The mean repulsion in the lowest S level of three bosons on a centre of charge 2, from bounds on energies

Three identical spinless bosons of unit mass and charge −1 move around a fixed charge Z = 2. In the continuum and in atomic units, H = Σᵢ(pᵢ²/2 − 2/rᵢ) + Σᵢ<ⱼ 1/rᵢⱼ. The sector S has L = 0 and even parity, with multiplets at E₁ ≤ E₂ ≤ … (by min–max, so that Eₖ is the continuum's edge if there are fewer than k). Enclose the mean of A = Σᵢ<ⱼ 1/rᵢⱼ in the exact state at E₁.

Bounds are rounded outwards (lower ones down, upper ones up), with the last percentage rounded down. Widths and that percentage come from the printed numbers.

Let E(s) be the lowest S level of H + sA. Using the exact state as a trial function for it gives E(s) ≤ E₁ + s⟨A⟩. So an upper bound on E₁ and a lower bound on E(s) confine ⟨A⟩, from below if s > 0 and from above if s < 0. With 300 Gaussians exp(−Σ aᵢⱼ rᵢ·rⱼ), projected on S, E₁ ≤ −3.05116907. That state has ⟨A⟩ = 2.1242, which isn't a bound. A separate calculation gives E₁ ≥ −3.052 and E₂ ≥ −2.923.

The free step is s = −1, where the sector begins with 1s³ at −6. It gives ⟨A⟩ ≤ 2.949. For comparison, unscreened orbitals (1s³) have, in Slater integrals, 3F⁰(1s,1s) = (15/8)Z ≈ 1.8750Z = 3.750.

Smaller steps need Temple's inequality, and so a lower bound ρ on the second level of H + sA. For s > 0, A ≥ 0 lets ρ stay at −2.923. For s < 0, H + sA = (1 − |s|)H + |s|(H − A), so ρ = −2.923(1 − |s|) − 6|s| will do. We reoptimize the Gaussians for each s, and use the form of the inequality that weights the residual by inverse kinetic energy, in ball arithmetic. The sixth column is the width of E(s)'s enclosure divided by the size of s.
s | ρ | E(s) ≤ | E(s) ≥ | ⟨A⟩ | width per step | seconds
−0.02 | −2.985 | −3.09402371 | −3.09403486 | ≤ 2.1433 | 5.6×10⁻⁴ | 9.7
−0.005 | −2.939 | −3.06181338 | −3.06182338 | ≤ 2.13087 | 0.0020 | 9.8
−0.002 | −2.930 | −3.05542120 | −3.05543127 | ≤ 2.13110 | 0.0050 | 9.9
−0.0005 | −2.925 | −3.05223141 | −3.05224136 | ≤ 2.1446 | 0.020 | 10
0.0005 | −2.923 | −3.05010721 | −3.05011717 | ≥ 2.1038 | 0.020 | 10
0.002 | −2.923 | −3.04692442 | −3.04693473 | ≥ 2.11717 | 0.0052 | 9.6
0.005 | −2.923 | −3.04057149 | −3.04058247 | ≥ 2.11732 | 0.0022 | 9.8
0.02 | −2.923 | −3.00906221 | −3.00907811 | ≥ 2.1045 | 8.0×10⁻⁴ | 10

The best steps are 0.005 and −0.005, so 2.11732 ≤ ⟨A⟩ ≤ 2.13087, a width of 0.64% of 2.1242. At s = 0 the same inequality gives E₁ ≥ −3.05117899, a width of only 9.9×10⁻⁶. The upper bounds at s = 0 and ±0.02 bend as −0.93s², so a step costs about 0.93|s| + 9.9×10⁻⁶/|s|. That is least at |s| = 0.0033, where the two sides add up to 0.012, against the actual 0.014.

With −3.05117899 ≤ E₁ ≤ −3.05116907, the virial theorem 2E₁ = ⟨A⟩ − 2⟨Σ1/rᵢ⟩ puts ⟨Σ1/rᵢ⟩ in [4.1098, 4.1167], against 6.000 without repulsion. By Jensen's inequality the mean distance between two bosons is at least 3/2.13087 ≥ 1.40, and the trial state's is 2.02. The unscreened 3.750 is at least 75% too high.